Lowest level of a decomino with repulsive, free and hard walls

· A B · ·
C D E F G
· H I J ·

In the union of these 10 unit squares, a particle has the energy ∫|∇ψ|² + ∮αψ², so that ∂ψ/∂n + αψ = 0 on the boundary. Here α = ∞ (hard, ψ = 0) along the bottom of G; α = 0 (free, or Neumann) along the bottom of HIJ, the top of AB and the top of FG; and α = 5 on every other wall. Bound the lowest eigenvalue λ, in the continuum. Also bound s = ∫ψ² over the walls with α = 5, for the normalized ground state.

Bounds are rounded outwards (lower ones down, upper ones up). Gaps and the bounds on s come from the printed numbers.

Along a straight run of squares, the energy per unit probability is at least the lowest level of an interval with the same length and end coefficients.

direction | runs | length | α at the ends | level ≥
along x | AB | 2 | 5, 5 | 1.726
along x | CDEFG | 5 | 5, 5 | 0.338
along x | HIJ | 3 | 5, 5 | 0.856
along y | ADH, BEI | 3 | 0, 0 | 0
along y | C | 1 | 5, 5 | 5.218
along y | FJ | 2 | 0, 0 | 0
along y | G | 1 | 0, ∞ | 2.467

No square's two runs are cheaper than D's, so slicing gives λ ≥ 0.338.

From above, try a piecewise bilinear ψ with these corner values:

 ·  2  8  1  ·  ·
 0  3 10  6  6  1
 0  3 14 14  0  0
 ·  3 16 15  4  ·

Summed over A to J, ∫|∇ψ|² = (268 + 264 + 54 + 526 + 256 + 496 + 136 + 874 + 16 + 984)/6 = 1937/3 and ∫ψ² = (1324 + 1536 + 108 + 2284 + 4480 + 1720 + 172 + 3352 + 7840 + 2940)/36 = 6439/9. The integral of ψ² is 124/3 where α = 5. So λ ≤ 7671/6439 ≤ 1.192.

Hersch's method gives each shared edge its own number p, and adds p∫ψ² over that edge to the energy on one side and −p∫ψ² on the other, which changes nothing in total. Each square then separates into intervals with these Robin coefficients at their ends (α at walls), and λ is at least the lowest square's level. The table gives each interval's two coefficients and its ground state, with rounded constants and coordinates measured within the square, and adds up the exact levels, each rounded down.

square | x ends: ground state | y ends: ground state | level ≥
A | (5, −0.19): sin(1.18x + 0.23) | (−0.41, 0): cosh(0.687(1−y)) | 1.391 − 0.473 = 0.918
B | (0.19, 5): sin(1.43(1−x) + 0.28) | (−0.83, 0): cosh(1.06(1−y)) | 2.032 − 1.119 = 0.913
C | (5, −2.1): sinh(2.07x + 0.44) | (5, 5): sin(2.28y + 0.43) | −4.296 + 5.218 = 0.922
D | (2.1, −0.35): sin(0.794x + 0.36) | (−0.07, 0.41): cos(0.528y + 0.13) | 0.630 + 0.279 = 0.909
E | (0.35, 0.09): cos(0.640x − 0.50) | (−0.12, 0.83): cos(0.700y + 0.17) | 0.409 + 0.490 = 0.899
F | (−0.09, 1.38): sin(0.895(1−x) + 0.58) | (0.11, 0): cos(0.326(1−y)) | 0.801 + 0.106 = 0.907
G | (−1.38, 5): sinh(1.25(1−x) + 0.26) | (∞, 0): sin(πy/2) | −1.565 + 2.467 = 0.902
H | (5, −0.47): sin(0.915x + 0.18) | (0, 0.07): cos(0.262y) | 0.837 + 0.068 = 0.905
I | (0.47, 0.38): cos(0.890x − 0.49) | (0, 0.12): cos(0.340y) | 0.791 + 0.115 = 0.906
J | (−0.38, 5): sin(1.01(1−x) + 0.20) | (0, −0.11): cosh(0.338y) | 1.023 − 0.115 = 0.908

Hence λ ≥ 0.899, set by E. Subdividing tightens this. Each row below uses the optimal p on its grid for the lower bound, and Rayleigh–Ritz with piecewise biquadratic functions for the upper one. Graded parts grow as 1:3:5:… from both ends.

parts per side | numbers p | functions | lower | upper | gap/upper | time
1 | 12 | 54 | 0.907 | 1.013 | 10% | 5 ms
2 equal | 64 | 188 | 0.938 | 0.997 | 5.9% | 10 ms
4 graded | 288 | 696 | 0.963 | 0.985 | 2.2% | 20 ms
8 graded | 1216 | 2672 | 0.9739 | 0.9817 | 0.79% | 70 ms
16 graded | 4992 | 10464 | 0.9777 | 0.9807 | 0.31% | 0.4 s

If α = 5 is changed to β, the old ground state shows that the new level is at most 0.9807 + (β − 5)s.

β | lower | upper | hence
2.5 | 0.8125 | 0.8173 | s ≤ 0.0673
4.5 | 0.9543 | 0.9588 | s ≤ 0.0528
5.5 | 0.9957 | 1.0001 | s ≥ 0.0300
7.5 | 1.0519 | 1.0562 | s ≥ 0.0284

The best biquadratic trial state has s = 0.0411, with 29.0% along the right of B, 26.0% along the left of H, 22.8% along the right of J, 13.1% along the left of A and 9.1% along the other four.